Ising model on the hexagonal lattice of chains, with J₁, J₂, J₄, J₅ and J₆′

The infinite hexagonal lattice of chains consists of the integer points (x, y, z), with metric R² = 3x² + 3xy + 3y² + 2z². Each site has a spin σ = ±1, and H = Σ J σᵢσⱼ, counting each pair once, with couplings labelled by symmetry class.

class | R² | example | pairs per site
1 | 2 | (0,0,0) to (0,0,1) | 1
2 | 3 | (0,0,0) to (1,0,0) | 3
4 | 8 | (0,0,0) to (0,0,2) | 1
5 | 9 | (0,0,0) to (1,1,0) | 3
6′ | 11 | (0,0,0) to (1,1,1), Δz = ±1 | 6

Bound the ground-state energy per site, E₀, for (J₁, J₂, J₄, J₅, J₆′) = (3, −2, 1, 1, −1), (10, 7, 4, −8, −2), (3, 1, 1, 1, 1), (3, 2, 1, 2, 1) and (12, 8, −6, 12, 7).

With spatial averages C = ⟨σᵢσⱼ⟩, the energy per site is E = J₁C₁ + 3J₂C₂ + J₄C₄ + 3J₅C₅ + 6J₆′C₆′. An inequality that holds in every state of a small cluster can be averaged over all the cluster's symmetry images. That makes it a linear constraint on these moments in any configuration, periodic or not. Below, a, b, c, … are the values on a cluster's sites, in order, and brackets give the classes of their pairs. Each step adds a constraint that the last optimum violates, and minimizes E again. The steps were picked from a wider search, with the final certificate known.

For (3, −2, 1, 1, −1), E = 3C₁ − 6C₂ + C₄ + 3C₅ − 6C₆′. Term by term, E ≥ −19 at the moments (C₁, C₂, C₄, C₅, C₆′) = (−1, 1, −1, −1, 1).
On the triangle a (0,0,0), b (1,0,0), c (1,1,0) [ab, bc in class 2; ac in 5], ⟨(a−b+c)²⟩ = 3 − 4C₂ + 2C₅ ≥ 1, as the sum is odd, so L₁ = 1 − 2C₂ + C₅ ≥ 0. It was −2 at the last optimum; now linear programming gives E ≥ −13 at (−1, 1, −1, 1, 1).
On the triangle a (0,0,0), b (1,1,1), c (0,0,2) [ac in 4; ab, bc in 6′], (a−b+c)² ≥ 1 gives L₂ = 1 + C₄ − 2C₆′ ≥ 0. It was −2; now E ≥ −11 at (−1, 1, 1, 1, 1).
On (0,0,0), (1,1,0), (0,0,1) [ac in 1; ab in 5; bc in 6′], (a−b+c)² ≥ 1 gives L₃ = 1 + C₁ − C₅ − C₆′ ≥ 0. It was −2, but (−1, 0, 1, −1, 1) still reaches −11.
On (0,1,0), (1,2,0), (2,0,1) [ab in 5; ac, bc in 6′], (a+b−c)² ≥ 1 gives L₄ = 1 + C₅ − 2C₆′ ≥ 0. It was −2; now E ≥ −25/3 at (−1, 1/3, −1/3, −1/3, 1/3).
On (0,0,0), (0,0,1), (0,0,2) [ab, bc in 1; ac in 4], (a+b+c)² ≥ 1 gives L₅ = 1 + 2C₁ + C₄ ≥ 0. It was −4/3; now E ≥ −15/2 at (−1/2, 1/2, 0, 0, 1/2).
On a (0,0,−1), b (2,−1,0), c (0,0,0), d (1,1,0), e (0,0,1) [ac, ce in 1; ae in 4; bc, bd, cd in 5; ab, ad, be, de in 6′], ⟨(a−b+c−d+e)²⟩ = 5 + 4C₁ + 2C₄ − 2C₅ − 8C₆′ ≥ 1, so L₆ = 2 + 2C₁ + C₄ − C₅ − 4C₆′ ≥ 0. It was −1; now E ≥ −7 at (−1, 1/3, 1, −1/3, 1/3).
The certificate is E + 7 = 3L₁ + L₄ + L₆ + (1 + C₁), in which no term is negative. From above, a search of periodic cells suggests σ = −1 only where y + 2z ≡ 0, 1 mod 4 (4-site cell). Per cell 4 of 4, 4 of 12, 0 of 4, 8 of 12 and 8 of 24 pairs are antiparallel, which matches the optimum, so E₀ = −7.
Relative to the ordering energy (a uniformly random configuration’s energy minus this one’s), 7, the gap went 171%, 86%, 57%, 57%, 19%, 7.1%, 0, and dropping one constraint reopens it to 57% (L₁), 14% (L₄) or 7.1% (L₆). For general couplings the multipliers are −3J₂/2 on L₁, J₂ + 2J₅ − J₆′ on L₄, (−J₂ − 2J₅ − 2J₆′)/2 on L₆, J₁ + J₂ + 2J₅ + 2J₆′ on (1 + C₁) and (−J₂ − 2J₄ − 2J₅ − 2J₆′)/2 on (1 − C₄). Varying J₂ alone, the proof holds for −3 ≤ J₂ ≤ −2. Below −3 the structure is beaten by σ = +1 everywhere, with moments (1, 1, 1, 1, 1).

For (10, 7, 4, −8, −2), E = 10C₁ + 21C₂ + 4C₄ − 24C₅ − 12C₆′. With L₁ to L₆, E ≥ −49 at (0, −1, −1, 1, 0).
On (0,0,0), (1,0,0), (0,1,0) [all pairs in class 2], (a+b+c)² ≥ 1 gives L₇ = 1 + 3C₂ ≥ 0. It was −2; now E ≥ −35 at (0, −1/3, −1, 1, 0).
The certificate is E + 35 = 2L₃ + (3/2)L₅ + (5/2)L₆ + 7L₇ + (39/2)(1 − C₅). Take σ = −1 only where 4x − 4y + 3z ≡ 0, 1, 2, 3, 5, 10 mod 12 (12-site cell). Per cell 6 of 12, 24 of 36, 12 of 12, 0 of 36 and 36 of 72 pairs are antiparallel, which matches the optimum, so E₀ = −35.
Relative to the ordering energy, 35, the gap went 40%, 0, and dropping one constraint reopens it to 5.7% (L₃) or 40% (L₇). Dropping just L₅ or L₆ costs nothing. For general couplings the multipliers are J₁ − 2J₄ on L₃, (J₁ + 2J₄ + 6J₆′)/4 on L₅, (2J₄ − J₁ − 6J₆′)/4 on L₆, J₂ on L₇ and (6J₄ + 6J₆′ − 3J₁ − 12J₅)/4 on (1 − C₅). Varying J₅ alone, the proof holds for J₅ ≤ −3/2. Above −3/2 the structure is beaten by σ = −1 only where y + z ≡ 0 mod 2 (2-site cell), with moments (−1, −1/3, 1, −1/3, 1/3).

For (3, 1, 1, 1, 1), E = 3C₁ + 3C₂ + C₄ + 3C₅ + 6C₆′. With L₁ to L₇, E ≥ −12 at (−1, −1/3, 1, −1, −1).
On the sites of L₃, (a+b+c)² ≥ 1 gives L₈ = 1 + C₁ + C₅ + C₆′ ≥ 0. It was −2; now E ≥ −8 at (0, −1/3, −1, 0, −1).
On the sites of L₂, (a+b+c)² ≥ 1 gives L₉ = 1 + C₄ + 2C₆′ ≥ 0. It was −2; now E ≥ −6 at (−1, −1/3, 1, 1, −1).
The certificate is E + 6 = L₇ + 3L₈ + L₉ + (1 + C₆′). Take σ = −1 only where 2x − 2y + 3z ≡ 0, 1, 2 mod 6 (6-site cell). Per cell 6 of 6, 12 of 18, 0 of 6, 0 of 18 and 36 of 36 pairs are antiparallel, which matches the optimum, so E₀ = −6.
Relative to the ordering energy, 6, the gap went 100%, 33%, 0, and dropping one constraint reopens it to 33% (L₇), 100% (L₈) or 33% (L₉). The simpler choice of σ = −1 only where 2y + z ≡ 0, 1 mod 4 (4-site cell) has moments (0, −1/3, −1, −1/3, 0), so the certificate's nonzero terms are L₈ = 2/3 and 1 + C₆′ = 1, and it lies 3·(2/3) + 1 = 3 above the lower bound.

For (3, 2, 1, 2, 1), E = 3C₁ + 6C₂ + C₄ + 6C₅ + 6C₆′. With L₁ to L₉, E ≥ −10 at (1, −1/3, 1, −1, −1).
On the sites of L₄, (a+b+c)² ≥ 1 gives L₁₀ = 1 + C₅ + 2C₆′ ≥ 0. It was −2; now E ≥ −9 at (0, −1/3, −1, −1, 0).
On (2,0,0), (0,1,0), (1,2,0) [all pairs in class 5], (a+b+c)² ≥ 1 gives L₁₁ = 1 + 3C₅ ≥ 0. It was −2; now E ≥ −22/3 at (−1/3, −1/3, −1/3, −1/3, −1/3).
On a (0,0,0), b (1,0,0), c (0,1,0), d (1,1,0), e (0,0,1), f (1,0,1), g (0,1,1) [ae, bf, cg in 1; ab, ac, bc, bd, cd, ef, eg, fg in 2; af, ag, be, bg, ce, cf, df, dg in a further class 3, with R² = 5; ad in 5; de in 6′], ⟨(a+b+c+d−e−f−g)²⟩ = 7 − 6C₁ + 16C₂ + 2C₅ − 2C₆′ − 16C₃ ≥ 1, so 3 − 3C₁ + 8C₂ + C₅ − C₆′ − 8C₃ ≥ 0. On a (2,0,0), b (0,1,0), c (1,1,0), d (1,2,0), e (2,0,1), f (0,1,1), g (1,2,1) [ae, bf, dg in 1; ac, bc, cd in 2; ce, cf, cg in 3; ab, ad, bd, ef, eg, fg in 5; af, ag, be, bg, de, df in 6′], ⟨(a+b+c+d+e+f+g)²⟩ = 7 + 6C₁ + 6C₂ + 12C₅ + 12C₆′ + 6C₃ ≥ 1, so 1 + C₁ + C₂ + 2C₅ + 2C₆′ + C₃ ≥ 0. Adding these two with weights 1 and 8 cancels C₃ and leaves L₁₂ = 11 + 5C₁ + 16C₂ + 17C₅ + 15C₆′ ≥ 0. It was −20/3; now E ≥ −5 at (0, −1/3, −1, −1/3, 0).
The certificate is E + 5 = (21/34)L₅ + (2/17)L₇ + (6/17)L₉ + (6/17)L₁₂ + (1/34)(1 + C₄). Take σ = −1 only where 2y + z ≡ 0, 1 mod 4 (4-site cell). Per cell 2 of 4, 8 of 12, 4 of 4, 8 of 12 and 12 of 24 pairs are antiparallel, which matches the optimum, so E₀ = −5.
Relative to the ordering energy, 5, the gap went 100%, 80%, 47%, 0, and dropping one constraint reopens it to 19% (L₅), 4.7% (L₇), 8.4% (L₉) or 47% (L₁₂). As C₁ = (1/2)L₅ − (1/2)(1 + C₄), any configuration within ε of E₀ has −17ε ≤ C₁ ≤ (17/21)ε.

For (12, 8, −6, 12, 7), E = 12C₁ + 24C₂ − 6C₄ + 36C₅ + 42C₆′. With L₁ to L₁₂, E ≥ −248/7 at (−17/21, −1/3, 1, 13/21, −17/21).
On a (2,−1,0), b (0,0,0), c (1,1,0), d (0,0,1), e (1,1,1) [bd, ce in 1; ab, ac, bc, de in 5; ad, ae, be, cd in 6′], ⟨(a+b+c+d+e)²⟩ = 5 + 4C₁ + 8C₅ + 8C₆′ ≥ 1, so L₁₃ = 1 + C₁ + 2C₅ + 2C₆′ ≥ 0. It was −4/21; now E ≥ −304/9 at (−11/27, −1/3, 1, 11/27, −19/27).
On a cluster of 16 sites, optimized weights (not listed), checked on all 2¹⁶ states, give L₁₄ = 35 + 11C₁ + 60C₂ + 39C₅ + 39C₆′ ≥ 0. It was −28/27; now E ≥ −568/17 at (−9/17, −1/3, 1, 9/17, −13/17).
The certificate is E + 568/17 = (16/17)L₇ + 6L₁₀ + (138/17)L₁₃ + (6/17)L₁₄ + 6(1 − C₄). Take σ = −1 only at (0,0,0), (2,0,0), (0,1,0), (1,2,0), (0,0,1), (1,0,1), (1,1,1), (2,1,1), (0,2,1), with periods (0,0,2), (3,0,0), (0,3,0) (18-site cell). Per cell 14 of 18, 36 of 54, 0 of 18, 12 of 54 and 96 of 108 pairs are antiparallel, and the moments are (−5/9, −1/3, 1, 5/9, −7/9), so −568/17 ≤ E₀ ≤ −100/3. The gap, (6/17)·(2/9) = 4/51, comes from L₁₄ = 2/9. The search did not close it.
Relative to the ordering energy, 100/3, the gap went 6.3%, 1.3%, 0.24%, and dropping one constraint widens it to 0.80% (L₇), 13% (L₁₀), 5.8% (L₁₃) or 1.3% (L₁₄). The simpler choice of σ = −1 only where 2x − 2y + 3z ≡ 0, 1, 2 mod 6 (6-site cell) has moments (−1, −1/3, 1, 1, −1), so the certificate's nonzero term is L₁₄ = 4, and it lies (6/17)·4 = 24/17 above the lower bound.

The searches whose results were kept took 3 s.